# A lower bound from separate bonds, with squares for the couplings between them: 6 electrons in 5 orbitals of oxirane

Oxirane (C₂H₄O, SMILES C1CO1, with its heavy atoms numbered from the left). Bond lengths in Å: C2–O 1.39; C2–H7 1.08. We keep 6 electrons in 5 atom-centred combinations of RHF/6-31G* orbitals, and freeze the other 18. They are 1 = sp(C2→O), 2 = sp(O→C2), 3 = sp(C2→H7), 4 = s(H7), 5 = p(O). Only the Coulomb integrals (pp|qq) and the larger exchange integrals (pq|pq) are kept, and the mean field of the others is included in h.

H = Σ h_pq E_pq + ½ Σ (pq|rs) (E_pq E_rs − δ_qr E_ps), where E_pq = a†_p↑ a_q↑ + a†_p↓ a_q↓. It is defined by these rounded integrals, in units of 10 millihartree, with h_pq = h_qp and (pq|rs) = (qp|rs) = (rs|pq). Any others are zero.
h11 = −276, h22 = −347, h33 = −261, h44 = −196, h55 = −307, h12 = −44, h13 = −5, h14 = −2, h23 = −5, h24 = −4, h34 = −41, h35 = 10, h45 = −3
(11|11) = 76, (11|22) = 52, (11|33) = 64, (11|44) = 38, (11|55) = 42, (22|22) = 99, (22|33) = 38, (22|44) = 26, (22|55) = 76, (33|33) = 82, (33|44) = 50, (33|55) = 33, (44|44) = 82, (44|55) = 24, (55|55) = 77
(13|13) = 7, (25|25) = 6

Proved bounds are rounded outwards, the gaps between them come from the printed numbers, and a number after “at most” is rounded up. Means, estimates and other approximate numbers below are rounded one at a time, so a list of them can miss its exact total in the last digit, and one that shows as zero may just be small. The bounds and gains that are used to compare choices come from unrounded coefficients, so a proof with rounded ones can differ from them. Choices that are combined are tuned again together, so their gains do not simply add.

The aim is to bound the lowest energy E of 6 electrons from below, while solving nothing larger than two orbitals. Write E12 for E_pq with p = 1 and q = 2, n1 = E11, T12 = E12 + E21, d1 = n1 (n1 − 1)/2 for double occupation, and |X|² = X†X.

An exchange integral K = (pq|pq) contributes −½ K n_p n_q − 2K S_p·S_q + K P_pq to H, where S_p is the spin in orbital p and P_pq = (E_pq² + E_qp²)/2 moves a pair. Between fragments, count its first term as part of the Coulomb repulsion.

## Choosing the fragments

Keep together pairs of orbitals that form bonds in the Hartree–Fock state, and give each fragment the number of electrons that it has there, rounded:
A: orbitals 1 and 2, joined by h12 = −44, with two electrons
B: orbitals 3 and 4, joined by h34 = −41, with two electrons
C: orbital 5, with two electrons
Solving each bond in the mean field of the rest gives occupations near m = (0.8, 1.2, 1.1, 0.9, 2). The potential that these put on each orbital from the other fragments is (184.75, 211.2, 160, 109.6, 179.1). Measure each fragment's excess of electrons Q, and each bond's dipole D, from them:
QA = n1 + n2 − 2, QB = n3 + n4 − 2, QC = n5 − 2
DA = (n1 − n2)/2 + 0.2, DB = (n3 − n4)/2 − 0.1

Then, with the mean field's double counting as the constant,
H = −517.04 + HA + HB + HC + W − 5 T13 − 2 T14 − 5 T23 − 4 T24 + 10 T35 − 3 T45 − 14 S1·S3 + 7 P13 − 12 S2·S5 + 6 P25
HA = −91.25 n1 − 135.8 n2 + 76 d1 + 99 d2 + 52 n1 n2 − 44 T12
HB = −101 n3 − 86.4 n4 + 82 d3 + 82 d4 + 50 n3 n4 − 41 T34
HC = −127.9 n5 + 77 d5
W = 40.625 QA QB + 57.5 QA QC + 17.25 QA DB + 28.5 QB QC + 17.25 QB DA − 31 QC DA + 9 QC DB + 10.5 DA DB

## A trial state

Each bond's lowest singlet comes from a 3 × 3 matrix. With the electrons created in the order of their orbitals, up before down, the fragments' states are close to
φA = 27|20⟩ + 45|↑↓⟩ − 45|↓↑⟩ + 50|02⟩, with ⟨HA⟩ ≈ −251.12 and ⟨DA²⟩ ≈ 0.39
φB = 48|20⟩ + 50|↑↓⟩ − 50|↓↑⟩ + 35|02⟩, with ⟨HB⟩ ≈ −205.80 and ⟨DB²⟩ ≈ 0.40
φC = |2⟩, with ⟨HC⟩ ≈ −178.80
From the unrounded means, their product Φ has an energy of about −1152.78. Mixing in a little of what the couplings do to it, in amounts that are tuned numerically with the whole of H, gives
ψ = (1 − 0.05 DA DB + 0.01 E13 + 0.02 E31 + 0.02 E32 − 0.1 E35 + 0.01 E42 + 0.05 E45) Φ
and summing exactly over its determinants shows that E ≤ −1154.67.

## A first bound

Each T lies between −2 and 2, so the hops between fragments contribute at least −58. Each P_pq − 2 S_p·S_q is at least −1, as its two parts act on different occupations, so the exchange contributes at least −13. W has only cross terms, and since 2xy ≥ −x² − y², it becomes a sum of squares once enough of each Q² and D² is added. What is added is subtracted from that fragment's Hamiltonian. The amounts are tuned numerically. A Q² costs nothing so long as the fragment still prefers its own number of electrons, but a D² costs its mean value, so the tuning keeps those small.

Completing squares exactly, with the last Q eliminated, confirms that
W + 24.3 QA² + 44.8 QB² + 48.7 QC² + 15.8 DA² + 7.4 DB² ≥ 0.
Subtract from each fragment's Hamiltonian all the terms that were added for it to complete squares, and also μQ, with μ = 9, which changes nothing as the Q add up to zero. Its lowest levels with each number of electrons, rounded down, are then these.

| fragment | 0 | 1 | 2 | 3 | 4 |
| --- | --- | --- | --- | --- | --- |
| A | −79.84 | −181.38 | −257.58 | −231.62 | −186.94 |
| B | −161.28 | −172.95 | −208.86 | −196.35 | −208.08 |
| C | −176.80 | −167.60 | −178.80 | none | none |

Adding the lowest of each gives E ≥ −517.04 − 58 − 13 − 257.58 − 208.86 − 178.8 = −1233.28.

The lower bound is at most 78.61 below the upper bound. Evaluating each nonnegative part in ψ shows where that slack lies.

| part | slack |
| --- | --- |
| the bound on the hops | 54.36 |
| the bound on the exchange | 13.00 |
| the quadratic form | 10.18 |
| fragment A, above its lowest level | 0.42 |
| fragment B, above its lowest level | 0.41 |
| fragment C, above its lowest level | 0.23 |
| rounding of the total and of the rows above | 0.01 |

## What to improve

The couplings lower the energy from Φ to ψ by only about 1.89, as they act at second order, while this bound pays for them at first order. The cure is to use squares whose large part gives zero on Φ.

For the hops, it may help to use each bond's bonding and antibonding orbitals, which are nearly full and nearly empty unless the bond is stretched. Name them after the bond, with a star for antibonding. Before normalizing, simple ones are
A = (3, 4) and A* = (4, −3) on orbitals 1 and 2, with ⟨nA*⟩ ≈ 0.02 in φA
B = (1, 1) and B* = (1, −1) on orbitals 3 and 4, with ⟨nB*⟩ ≈ 0.03 in φB
Between the normalized orbitals, the hops are
−(57/√50) T(A, B) − (13/√50) T(A, B*) − (1/√50) T(A*, B) − (9/√50) T(A*, B*) + (7/√2) T(B, 5) + (13/√2) T(B*, 5)

With the best coefficients, better squares would gain this much (computed, not proved).

| better squares for | gain |
| --- | --- |
| the hops as they stand | 36.02 |
| the hops in terms of bonding and antibonding orbitals | 50.78 |
| the exchange | 11.52 |
| the dipoles | 8.95 |

Combined with the exchange and the dipoles, the two ways of treating the hops would gain about 60.05 and 74.01 in all, when tuned together. Treat the hops in terms of bonding and antibonding orbitals, the exchange and the dipoles.

Besides rounding, two things can make a proof fall short: its tuning leaves safety margins, and it doesn't split a coupling between two fragments if either unrounded part would be under a fifth of it.

## Squares for the hops that Pauli's principle blocks

A hop τ T between two nearly full orbitals p and q can hardly act. Summing over spin, |α a_p† − τ a_q†|²/α = τ T_pq + α (2 − n_p) + (τ²/α)(2 − n_q), in which both new terms nearly vanish on Φ. Between two nearly empty orbitals, use |α a_p + τ a_q|²/α in the same way. With α tuned, and rounding up,
−(57/√50) T(A, B) + 10.5(2 − nA) + 6.19(2 − nB) ≥ 0
−(9/√50) T(A*, B*) + 1.5 nA* + 1.08 nB* ≥ 0
(7/√2) T(B, 5) + 5.17(2 − nB) + 4.74(2 − n5) ≥ 0

## Squares for the charge transfer

Let [Q > 0] and [Q < 0] project on too many and too few electrons in the fragment of orbital p. Removing an electron from p either starts from Q > 0 or ends at Q < 0, so, summing over spin,
|α a_p [Q > 0] + τ a_q|²/α + |α′ a_p† [Q < 0] − τ a_q†|²/α′ = τ T_pq + α n_p [Q > 0] + (τ²/α) n_q + α′ (2 − n_p) [Q < 0] + (τ²/α′)(2 − n_q).
The terms with α and α′ act only on ionized fragments, whose levels have room to come down. A hop's coefficient can be split into a part τ for each of its ends, to use the room in both fragments. With tuned values, and rounding up,
−(13/√50) T(A, B*) + 2.11 nA [QA > 0] + 1.61 nB* + 25(2 − nA) [QA < 0] + 0.14(2 − nB*) ≥ 0
−(1/√50) T(A*, B) + 0.14 nB [QB > 0] + 0.15 nA* + 2.7(2 − nB) [QB < 0] + 0.01(2 − nA*) ≥ 0
(9/√2) T(B*, 5) + 35 nB* [QB > 0] + 1.16 n5 + 19.6(2 − nB*) [QB < 0] + 2.07(2 − n5) ≥ 0
(4/√2) T(B*, 5) + 14(2 − n5) [QC < 0] + 0.58(2 − nB*) ≥ 0

## Squares for the exchange

The spin S_p of one orbital in a bond turns the bond's singlet into its triplet. So does the anti-Hermitian spin current S_pq − S_qp, where S_pq = ½ a_p† σ a_q with σ the Pauli matrices. A combination Y of the two annihilates the singlet if, apart from its sign, the current's coefficient is the covalent amplitude divided by the sum of the ionic ones. Rounding that gives
Y1 = S1 − 0.58(S12 − S21)
Y2 = S2 + 0.58(S12 − S21)
Y3 = S3 − 0.6(S34 − S43)

The spin of a filled or empty orbital gives zero on Φ as it is, so there Y_p = S_p. For a spin S_r in another fragment, summing over components, |α Y_p + ½ τ S_r|²/α = τ S_p·S_r + α |Y_p|² + (τ²/4α) S_r², and α can grow until an excited level of p's fragment comes down to its ground state. With tuned values, and rounding up,
−8 S1·S3 + 24|Y1|² + 0.67 S3² ≥ 0
−6 S1·S3 + 17|Y3|² + 0.53 S1² ≥ 0
−12 S2·S5 + 10.6|Y2|² + 3.4 S5² ≥ 0

Removing a pair from orbital p, with b_p = a_p↓ a_p↑, either starts from Q > 0 in its fragment or ends at Q < −1. With brackets for the projectors on these, and e_p = 1 − n_p + d_p for an empty orbital, the squares |α b_p [Q > 0] + τ b_q|²/α + |α′ b_p† [Q < −1] + τ b_q†|²/α′ give, after rounding up,
2 P13 + 7.6 d1 [QA > 0] + 0.53 d3 + 42 e1 [QA < −1] + 0.1 e3 ≥ 0
5 P13 + 6.97 d3 [QB > 0] + 3.59 d1 + 83 e3 [QB < −1] + 0.31 e1 ≥ 0
6 P25 + 18.6 e5 [QC < −1] + 1.94 e2 ≥ 0

## Squares for the dispersion

Give half of each product of two dipoles to each of its bonds. The terms of W with a dipole are then Σ D V, where the fields are
VA = 17.25 QB − 31 QC + 5.25 DB
VB = 17.25 QA + 9 QC + 5.25 DA
D doesn't vanish on a bond's state φ, but the anti-Hermitian current E_pq − E_qp excites φ in nearly the same way. So R = D + y (E_pq − E_qp) nearly annihilates it, when y minimizes the length of Rφ:
RA = DA − 0.4(E12 − E21), with ⟨|RA|²⟩ ≈ 0.004 in φA
RB = DB − 0.41(E34 − E43), with ⟨|RB|²⟩ ≈ 0.001 in φB
The current drops out of the cross term of the square w |R + V/2w|² = w |R|² + D V + V²/4w, because it commutes with V. That replaces D V by −V²/4w, a polarization energy, and subtracts w |R|² from the bond's Hamiltonian. So w can grow until that brings one of the bond's other levels down to φ. Tuning all the coefficients together gives w = 45.3 for A and w = 21.6 for B. What is left of W is its terms with two Q, which we call W′.

## The improved bound

Completing squares exactly, with the last Q eliminated, confirms that
W′ − VA²/181.2 − VB²/86.4 + 34.6 QA² + 15.5 QB² + 31.3 QC² + 0.7 DA² + 0.8 DB² ≥ 0.
Subtract from each fragment's Hamiltonian all the terms that were added for it to complete squares, and also μQ, with μ = 4, which changes nothing as the Q add up to zero. Its lowest levels with each number of electrons, rounded down, are then these.

| fragment | 0 | 1 | 2 | 3 | 4 |
| --- | --- | --- | --- | --- | --- |
| A | −247.51 | −249.07 | −252.80 | −252.68 | −238.05 |
| B | −206.09 | −207.58 | −208.49 | −208.03 | −164.19 |
| C | −177.42 | −179.72 | −181.12 | none | none |

Adding the lowest of each gives E ≥ −517.04 − 252.8 − 208.49 − 181.12 = −1159.45.

The lower bound is at most 4.78 below the upper bound. Evaluating each nonnegative part in ψ shows where that slack lies.

| part | slack |
| --- | --- |
| the squares for T(A, B) | 0.38 |
| the squares for T(A, B*) | 0.27 |
| the squares for T(A*, B) | 0.03 |
| the squares for T(A*, B*) | 0.08 |
| the squares for T(B, 5) | 0.36 |
| the squares for T(B*, 5) | 0.83 |
| the squares for S1·S3 | 0.56 |
| the squares for P13 | 0.72 |
| the squares for S2·S5 | 0.05 |
| the squares for P25 | 0.19 |
| the square with RA | 0.41 |
| the square with RB | 0.11 |
| the quadratic form | 0.50 |
| fragment A, above its lowest level | 0.12 |
| fragment B, above its lowest level | 0.14 |
| fragment C, above its lowest level | 0.03 |

## Result

So −1159.45 ≤ E ≤ −1154.67 is proved for this Hamiltonian. The window is 4.78 wide (about 48 millihartree). Diagonalizing in floating point gives E ≈ −1154.96, which isn't part of the proof.

# The same method for 6 electrons in 5 orbitals of oxirane with its C2–H7 bond stretched to 1.50 Å

Oxirane (C₂H₄O, SMILES C1CO1, with its heavy atoms numbered from the left), with its C2–H7 bond stretched from 1.08 to 1.50 Å. Bond lengths in Å: C2–O 1.39. We keep 6 electrons in 5 atom-centred combinations of RHF/6-31G* orbitals, and freeze the other 18. They are 1 = sp(C2→O), 2 = sp(O→C2), 3 = sp(C2→H7), 4 = s(H7), 5 = p(O). Only the Coulomb integrals (pp|qq) and the larger exchange integrals (pq|pq) are kept, and the mean field of the others is included in h. Off-diagonal elements of h that are smaller than 20 millihartree are dropped.

H = Σ h_pq E_pq + ½ Σ (pq|rs) (E_pq E_rs − δ_qr E_ps), where E_pq = a†_p↑ a_q↑ + a†_p↓ a_q↓. It is defined by these rounded integrals, in units of 10 millihartree, with h_pq = h_qp and (pq|rs) = (qp|rs) = (rs|pq). Any others are zero.
h11 = −266, h22 = −343, h33 = −245, h44 = −180, h55 = −304, h12 = −45, h13 = −6, h23 = −3, h24 = −2, h34 = −22, h35 = 9, h45 = −2
(11|11) = 77, (11|22) = 52, (11|33) = 61, (11|44) = 31, (11|55) = 42, (22|22) = 100, (22|33) = 37, (22|44) = 23, (22|55) = 76, (33|33) = 74, (33|44) = 40, (33|55) = 32, (44|44) = 72, (44|55) = 21, (55|55) = 77
(13|13) = 6, (25|25) = 6

The aim is to bound the lowest energy E of 6 electrons from below, while solving nothing larger than two orbitals.

## Choosing the fragments

Keep together pairs of orbitals that form bonds in the Hartree–Fock state, and give each fragment the number of electrons that it has there, rounded:
A: orbitals 1 and 2, joined by h12 = −45, with two electrons
B: orbitals 3 and 4, joined by h34 = −22, with two electrons
C: orbital 5, with two electrons
Solving each bond in the mean field of the rest gives occupations near m = (0.8, 1.2, 1, 1, 2). The potential that these put on each orbital from the other fragments is (173, 206, 154.8, 94.4, 174.2). Measure each fragment's excess of electrons Q, and each bond's dipole D, from them:
QA = n1 + n2 − 2, QB = n3 + n4 − 2, QC = n5 − 2
DA = (n1 − n2)/2 + 0.2, DB = (n3 − n4)/2

Then, with the mean field's double counting as the constant,
H = −491.6 + HA + HB + HC + W − 6 T13 − 3 T23 − 2 T24 + 9 T35 − 2 T45 − 12 S1·S3 + 6 P13 − 12 S2·S5 + 6 P25
HA = −93 n1 − 137 n2 + 77 d1 + 100 d2 + 52 n1 n2 − 45 T12
HB = −90.2 n3 − 85.6 n4 + 74 d3 + 72 d4 + 40 n3 n4 − 22 T34
HC = −129.8 n5 + 77 d5
W = 37.25 QA QB + 57.5 QA QC + 20.5 QA DB + 26.5 QB QC + 14.5 QB DA − 31 QC DA + 11 QC DB + 13 DA DB

## A trial state

Each bond's lowest singlet comes from a 3 × 3 matrix. With the electrons created in the order of their orbitals, up before down, the fragments' states are close to
φA = 28|20⟩ + 45|↑↓⟩ − 45|↓↑⟩ + 50|02⟩, with ⟨HA⟩ ≈ −255.41 and ⟨DA²⟩ ≈ 0.39
φB = 37|20⟩ + 50|↑↓⟩ − 50|↓↑⟩ + 33|02⟩, with ⟨HB⟩ ≈ −166.36 and ⟨DB²⟩ ≈ 0.33
φC = |2⟩, with ⟨HC⟩ ≈ −182.60
From the unrounded means, their product Φ has an energy of about −1095.98. Mixing in a little of what the couplings do to it, in amounts that are tuned numerically with the whole of H, gives
ψ = (1 − 0.07 DA DB + 0.03 E13 + 0.05 E31 + 0.03 E32 − 0.14 E35 + 0.02 E42 + 0.04 E45) Φ
and summing exactly over its determinants shows that E ≤ −1098.29.

## A first bound

Each T lies between −2 and 2, so the hops between fragments contribute at least −44. Each P_pq − 2 S_p·S_q is at least −1, as its two parts act on different occupations, so the exchange contributes at least −12.

Completing squares exactly, with the last Q eliminated, confirms that
W + 27.2 QA² + 32.8 QB² + 43.2 QC² + 18.8 DA² + 10.5 DB² ≥ 0.
Subtract from each fragment's Hamiltonian all the terms that were added for it to complete squares, and also μQ, with μ = −4, which changes nothing as the Q add up to zero. Its lowest levels with each number of electrons, rounded down, are then these.

| fragment | 0 | 1 | 2 | 3 | 4 |
| --- | --- | --- | --- | --- | --- |
| A | −117.56 | −200.21 | −263.15 | −226.66 | −176.56 |
| B | −139.20 | −149.45 | −170.06 | −164.17 | −168.80 |
| C | −180.80 | −177.00 | −182.60 | none | none |

Adding the lowest of each gives E ≥ −491.6 − 44 − 12 − 263.15 − 170.06 − 182.6 = −1163.41.

The lower bound is at most 65.12 below the upper bound.

| part | slack |
| --- | --- |
| the bound on the hops | 39.91 |
| the bound on the exchange | 12.01 |
| the quadratic form | 12.03 |
| fragment A, above its lowest level | 0.51 |
| fragment B, above its lowest level | 0.48 |
| fragment C, above its lowest level | 0.17 |
| rounding of the total and of the rows above | 0.01 |

## What to improve

The couplings lower the energy from Φ to ψ by only about 2.31, as they act at second order, while this bound pays for them at first order.

For the hops, it may help to use each bond's bonding and antibonding orbitals, which are nearly full and nearly empty unless the bond is stretched. Before normalizing, simple ones are
A = (3, 4) and A* = (4, −3) on orbitals 1 and 2, with ⟨nA*⟩ ≈ 0.02 in φA
B = (1, 1) and B* = (1, −1) on orbitals 3 and 4, with ⟨nB*⟩ ≈ 0.06 in φB
Between the normalized orbitals, the hops are
−(38/√50) T(A, B) − (22/√50) T(A, B*) − (9/√50) T(A*, B) − (21/√50) T(A*, B*) + (7/√2) T(B, 5) + (11/√2) T(B*, 5)

With the best coefficients, better squares would gain this much (computed, not proved).

| better squares for | gain |
| --- | --- |
| the hops as they stand | 28.13 |
| the hops in terms of bonding and antibonding orbitals | 34.85 |
| the exchange | 10.38 |
| the dipoles | 10.67 |

Combined with the exchange and the dipoles, the two ways of treating the hops would gain about 51.94 and 57.58 in all, when tuned together. Treat the hops in terms of bonding and antibonding orbitals, the exchange and the dipoles.

## Squares for the hops that Pauli's principle blocks

With α tuned, and rounding up,
−(38/√50) T(A, B) + 8.05(2 − nA) + 3.59(2 − nB) ≥ 0
−(21/√50) T(A*, B*) + 3.6 nA* + 2.45 nB* ≥ 0
(7/√2) T(B, 5) + 5.06(2 − nB) + 4.85(2 − n5) ≥ 0

## Squares for the charge transfer

With tuned values, and rounding up,
−(22/√50) T(A, B*) + 3.38 nA [QA > 0] + 2.87 nB* + 26(2 − nA) [QA < 0] + 0.38(2 − nB*) ≥ 0
−(9/√50) T(A*, B) + 1.2 nB [QB > 0] + 1.35 nA* + 15(2 − nB) [QB < 0] + 0.11(2 − nA*) ≥ 0
(5/√2) T(B*, 5) + 13 nB* [QB > 0] + 0.97 n5 + 10(2 − nB*) [QB < 0] + 1.25(2 − n5) ≥ 0
(6/√2) T(B*, 5) + 13(2 − n5) [QC < 0] + 1.39(2 − nB*) ≥ 0

## Squares for the exchange

The spin S_p of one orbital in a bond turns the bond's singlet into its triplet. So does the anti-Hermitian spin current S_pq − S_qp, where S_pq = ½ a_p† σ a_q with σ the Pauli matrices. A combination Y of the two annihilates the singlet if, apart from its sign, the current's coefficient is the covalent amplitude divided by the sum of the ionic ones. Rounding that gives
Y1 = S1 − 0.58(S12 − S21)
Y2 = S2 + 0.58(S12 − S21)

With tuned values, and rounding up,
−12 S1·S3 + 22.3|Y1|² + 1.62 S3² ≥ 0
−12 S2·S5 + 10.1|Y2|² + 3.57 S5² ≥ 0

Removing a pair from orbital p, with b_p = a_p↓ a_p↑, either starts from Q > 0 in its fragment or ends at Q < −1. With brackets for the projectors on these, and e_p = 1 − n_p + d_p for an empty orbital, the squares |α b_p [Q > 0] + τ b_q|²/α + |α′ b_p† [Q < −1] + τ b_q†|²/α′ give
3 P13 + 6.1 d1 [QA > 0] + 1.48 d3 + 40 e1 [QA < −1] + 0.23 e3 ≥ 0
3 P13 + 3.31 d3 [QB > 0] + 2.72 d1 + 50 e3 [QB < −1] + 0.18 e1 ≥ 0
6 P25 + 21.1 e5 [QC < −1] + 1.71 e2 ≥ 0

## Squares for the dispersion

The terms of W with a dipole are then Σ D V, where the fields are
VA = 14.5 QB − 31 QC + 6.5 DB
VB = 20.5 QA + 11 QC + 6.5 DA
D doesn't vanish on a bond's state φ, but the anti-Hermitian current E_pq − E_qp excites φ in nearly the same way. So R = D + y (E_pq − E_qp) nearly annihilates it, when y minimizes the length of Rφ:
RA = DA − 0.41(E12 − E21), with ⟨|RA|²⟩ ≈ 0.003 in φA
RB = DB − 0.35(E34 − E43), with ⟨|RB|²⟩ ≈ 0.002 in φB
Tuning all the coefficients together gives w = 47.4 for A and w = 21.3 for B.

## The improved bound

Completing squares exactly, with the last Q eliminated, confirms that
W′ − VA²/189.6 − VB²/85.2 + 35.2 QA² + 11.8 QB² + 30.2 QC² + 1.3 DA² + 1.4 DB² ≥ 0.
Subtract from each fragment's Hamiltonian all the terms that were added for it to complete squares, and also μQ, with μ = −1, which changes nothing as the Q add up to zero. Its lowest levels with each number of electrons, rounded down, are then these.

| fragment | 0 | 1 | 2 | 3 | 4 |
| --- | --- | --- | --- | --- | --- |
| A | −254.96 | −255.63 | −257.23 | −257.02 | −241.23 |
| B | −170.27 | −172.07 | −172.77 | −171.28 | −134.63 |
| C | −182.10 | −183.75 | −184.54 | none | none |

Adding the lowest of each gives E ≥ −491.6 − 257.23 − 172.77 − 184.54 = −1106.14.

The lower bound is at most 7.85 below the upper bound.

| part | slack |
| --- | --- |
| the squares for T(A, B) | 0.35 |
| the squares for T(A, B*) | 0.72 |
| the squares for T(A*, B) | 0.24 |
| the squares for T(A*, B*) | 0.27 |
| the squares for T(B, 5) | 0.46 |
| the squares for T(B*, 5) | 1.75 |
| the squares for S1·S3 | 0.81 |
| the squares for P13 | 0.75 |
| the squares for S2·S5 | 0.09 |
| the squares for P25 | 0.18 |
| the square with RA | 0.43 |
| the square with RB | 0.16 |
| the quadratic form | 0.79 |
| fragment A, above its lowest level | 0.25 |
| fragment B, above its lowest level | 0.57 |
| fragment C, above its lowest level | 0.02 |
| rounding of the total and of the rows above | 0.01 |

## Result

So −1106.14 ≤ E ≤ −1098.29 is proved for this Hamiltonian. The window is 7.85 wide (about 79 millihartree). Diagonalizing in floating point gives E ≈ −1098.66, which isn't part of the proof.

# The same method for 6 electrons in 5 orbitals of oxirane with its C2–H7 bond stretched to 2.70 Å

Oxirane (C₂H₄O, SMILES C1CO1, with its heavy atoms numbered from the left), with its C2–H7 bond stretched from 1.08 to 2.70 Å. Bond lengths in Å: C2–O 1.39. We keep 6 electrons in 5 atom-centred combinations of RHF/6-31G* orbitals, and freeze the other 18. They are 1 = sp(C2→O), 2 = sp(O→C2), 3 = sp(C2→H7), 4 = s(H7), 5 = p(O). Only the Coulomb integrals (pp|qq) and the larger exchange integrals (pq|pq) are kept, and the mean field of the others is included in h. Off-diagonal elements of h that are smaller than 20 millihartree are dropped.

H = Σ h_pq E_pq + ½ Σ (pq|rs) (E_pq E_rs − δ_qr E_ps), where E_pq = a†_p↑ a_q↑ + a†_p↓ a_q↓. It is defined by these rounded integrals, in units of 10 millihartree, with h_pq = h_qp and (pq|rs) = (qp|rs) = (rs|pq). Any others are zero.
h11 = −251, h22 = −336, h33 = −218, h44 = −139, h55 = −297, h12 = −45, h13 = −5, h14 = 2, h15 = −2, h34 = −6, h35 = 9
(11|11) = 77, (11|22) = 52, (11|33) = 57, (11|44) = 20, (11|55) = 42, (22|22) = 100, (22|33) = 37, (22|44) = 17, (22|55) = 76, (33|33) = 62, (33|44) = 24, (33|55) = 32, (44|44) = 59, (44|55) = 16, (55|55) = 77
(13|13) = 5, (25|25) = 7

The aim is to bound the lowest energy E of 6 electrons from below, while solving nothing larger than two orbitals.

## Choosing the fragments

Keep together pairs of orbitals that form bonds in the Hartree–Fock state, and give each fragment the number of electrons that it has there, rounded:
A: orbitals 1 and 2, joined by h12 = −45, with two electrons
B: orbitals 3 and 4, joined by h34 = −6, with two electrons
C: orbital 5, with two electrons
Solving each bond in the mean field of the rest gives occupations near m = (0.8, 1.2, 1, 1, 2). The potential that these put on each orbital from the other fragments is (158.5, 199, 152, 68.4, 168.6). Measure each fragment's excess of electrons Q, and each bond's dipole D, from them:
QA = n1 + n2 − 2, QB = n3 + n4 − 2, QC = n5 − 2
DA = (n1 − n2)/2 + 0.2, DB = (n3 − n4)/2

Then, with the mean field's double counting as the constant,
H = −461.6 + HA + HB + HC + W − 5 T13 + 2 T14 − 2 T15 + 9 T35 − 10 S1·S3 + 5 P13 − 14 S2·S5 + 7 P25
HA = −92.5 n1 − 137 n2 + 77 d1 + 100 d2 + 52 n1 n2 − 45 T12
HB = −66 n3 − 70.6 n4 + 62 d3 + 59 d4 + 24 n3 n4 − 6 T34
HC = −128.4 n5 + 77 d5
W = 32.125 QA QB + 57.25 QA QC + 27.25 QA DB + 24 QB QC + 10.25 QB DA − 30.5 QC DA + 16 QC DB + 14.5 DA DB

## A trial state

Each bond's lowest singlet comes from a 3 × 3 matrix. With the electrons created in the order of their orbitals, up before down, the fragments' states are close to
φA = 28|20⟩ + 45|↑↓⟩ − 45|↓↑⟩ + 50|02⟩, with ⟨HA⟩ ≈ −255.02 and ⟨DA²⟩ ≈ 0.39
φB = 13|20⟩ + 50|↑↓⟩ − 50|↓↑⟩ + 17|02⟩, with ⟨HB⟩ ≈ −116.27 and ⟨DB²⟩ ≈ 0.08
φC = |2⟩, with ⟨HC⟩ ≈ −179.80
From the unrounded means, their product Φ has an energy of about −1012.68. Mixing in a little of what the couplings do to it, in amounts that are tuned numerically with the whole of H, gives
ψ = (1 − 0.07 DA DB + 0.06 E13 − 0.03 E23 − 0.02 E25 + 0.05 E31 + 0.02 E32 − 0.2 E35 − 0.02 E41) Φ
and summing exactly over its determinants shows that E ≤ −1015.14.

## A first bound

Each T lies between −2 and 2, so the hops between fragments contribute at least −36. Each P_pq − 2 S_p·S_q is at least −1, as its two parts act on different occupations, so the exchange contributes at least −12.

Completing squares exactly, with the last Q eliminated, confirms that
W + 46.6 QA² + 20.2 QB² + 39.7 QC² + 20 DA² + 18.5 DB² ≥ 0.
Subtract from each fragment's Hamiltonian all the terms that were added for it to complete squares, and also μQ, with μ = −10, which changes nothing as the Q add up to zero. Its lowest levels with each number of electrons, rounded down, are then these.

| fragment | 0 | 1 | 2 | 3 | 4 |
| --- | --- | --- | --- | --- | --- |
| A | −207.20 | −225.71 | −263.28 | −239.66 | −241.20 |
| B | −100.80 | −109.56 | −118.92 | −118.33 | −117.00 |
| C | −178.80 | −178.10 | −179.80 | none | none |

Adding the lowest of each gives E ≥ −461.6 − 36 − 12 − 263.28 − 118.92 − 179.8 = −1071.6.

The lower bound is at most 56.46 below the upper bound.

| part | slack |
| --- | --- |
| the bound on the hops | 31.62 |
| the bound on the exchange | 12.02 |
| the quadratic form | 10.77 |
| fragment A, above its lowest level | 0.59 |
| fragment B, above its lowest level | 1.39 |
| fragment C, above its lowest level | 0.07 |

## What to improve

The couplings lower the energy from Φ to ψ by only about 2.46, as they act at second order, while this bound pays for them at first order.

For the hops, it may help to use each bond's bonding and antibonding orbitals, which are nearly full and nearly empty unless the bond is stretched. Before normalizing, simple ones are
A = (3, 4) and A* = (4, −3) on orbitals 1 and 2, with ⟨nA*⟩ ≈ 0.02 in φA
B = (1, 1) and B* = (1, −1) on orbitals 3 and 4, with ⟨nB*⟩ ≈ 0.45 in φB
Between the normalized orbitals, the hops are
−(9/√50) T(A, B) − (21/√50) T(A, B*) − (12/√50) T(A*, B) − (28/√50) T(A*, B*) − 1.2 T(A, 5) − 1.6 T(A*, 5) + (9/√2) T(B, 5) + (9/√2) T(B*, 5)

With the best coefficients, better squares would gain this much (computed, not proved).

| better squares for | gain |
| --- | --- |
| the hops as they stand | 19.77 |
| the hops in terms of bonding and antibonding orbitals | 19.84 |
| the exchange | 10.05 |
| the dipoles | 9.97 |

Combined with the exchange and the dipoles, the two ways of treating the hops would gain about 42.73 and 40.16 in all, when tuned together. Treat the hops as they stand, the exchange and the dipoles.

## Squares for the charge transfer

With tuned values, and rounding up,
−3 T13 + 4.88 n1 [QA > 0] + 1.85 n3 + 15(2 − n1) [QA < 0] + 0.6(2 − n3) ≥ 0
−2 T13 + 2.8 n3 [QB > 0] + 1.43 n1 + 11(2 − n3) [QB < 0] + 0.37(2 − n1) ≥ 0
2 T14 + 4.1 n1 [QA > 0] + 0.98 n4 + 7.2(2 − n1) [QA < 0] + 0.56(2 − n4) ≥ 0
−2 T15 + 3.1(2 − n5) [QC < 0] + 1.3(2 − n1) ≥ 0
9 T35 + 13.8(2 − n5) [QC < 0] + 5.87(2 − n3) ≥ 0

## Squares for the exchange

The spin S_p of one orbital in a bond turns the bond's singlet into its triplet. So does the anti-Hermitian spin current S_pq − S_qp, where S_pq = ½ a_p† σ a_q with σ the Pauli matrices. A combination Y of the two annihilates the singlet if, apart from its sign, the current's coefficient is the covalent amplitude divided by the sum of the ionic ones. Rounding that gives
Y1 = S1 − 0.58(S12 − S21)
Y2 = S2 + 0.58(S12 − S21)

With tuned values, and rounding up,
−10 S1·S3 + 24|Y1|² + 1.05 S3² ≥ 0
−14 S2·S5 + 13.5|Y2|² + 3.63 S5² ≥ 0

Removing a pair from orbital p, with b_p = a_p↓ a_p↑, either starts from Q > 0 in its fragment or ends at Q < −1. With brackets for the projectors on these, and e_p = 1 − n_p + d_p for an empty orbital, the squares |α b_p [Q > 0] + τ b_q|²/α + |α′ b_p† [Q < −1] + τ b_q†|²/α′ give
5 P13 + 3.78 d1 [QA > 0] + 6.62 d3 + 55 e1 [QA < −1] + 0.46 e3 ≥ 0
7 P25 + 25 e5 [QC < −1] + 1.96 e2 ≥ 0

## Squares for the dispersion

The terms of W with a dipole are then Σ D V, where the fields are
VA = 10.25 QB − 30.5 QC + 7.25 DB
VB = 27.25 QA + 16 QC + 7.25 DA
D doesn't vanish on a bond's state φ, but the anti-Hermitian current E_pq − E_qp excites φ in nearly the same way. So R = D + y (E_pq − E_qp) nearly annihilates it, when y minimizes the length of Rφ:
RA = DA − 0.41(E12 − E21), with ⟨|RA|²⟩ ≈ 0.003 in φA
RB = DB − 0.15(E34 − E43), with ⟨|RB|²⟩ ≈ 0.002 in φB
Tuning all the coefficients together gives w = 53.2 for A and w = 21.3 for B.

## The improved bound

Completing squares exactly, with the last Q eliminated, confirms that
W′ − VA²/212.8 − VB²/85.2 + 36.1 QA² + 8.9 QB² + 28.3 QC² + 2.2 DA² + 2 DB² ≥ 0.
Subtract from each fragment's Hamiltonian all the terms that were added for it to complete squares, and also μQ, with μ = −3, which changes nothing as the Q add up to zero. Its lowest levels with each number of electrons, rounded down, are then these.

| fragment | 0 | 1 | 2 | 3 | 4 |
| --- | --- | --- | --- | --- | --- |
| A | −257.32 | −258.66 | −259.79 | −259.10 | −239.22 |
| B | −78.12 | −126.13 | −128.16 | −127.72 | −103.68 |
| C | −178.00 | −179.33 | −179.80 | none | none |

Adding the lowest of each gives E ≥ −461.6 − 259.79 − 128.16 − 179.8 = −1029.35.

The lower bound is at most 14.21 below the upper bound.

| part | slack |
| --- | --- |
| the squares for T13 | 3.64 |
| the squares for T14 | 1.63 |
| the squares for T15 | 1.62 |
| the squares for T35 | 2.82 |
| the squares for S1·S3 | 0.73 |
| the squares for P13 | 0.49 |
| the squares for S2·S5 | 0.13 |
| the squares for P25 | 0.21 |
| the square with RA | 0.45 |
| the square with RB | 0.29 |
| the quadratic form | 0.85 |
| fragment A, above its lowest level | 0.42 |
| fragment B, above its lowest level | 0.90 |
| fragment C, above its lowest level | 0.02 |
| rounding of the total and of the rows above | 0.01 |

## Result

So −1029.35 ≤ E ≤ −1015.14 is proved for this Hamiltonian. The window is 14.21 wide (about 142 millihartree). Diagonalizing in floating point gives E ≈ −1015.72, which isn't part of the proof.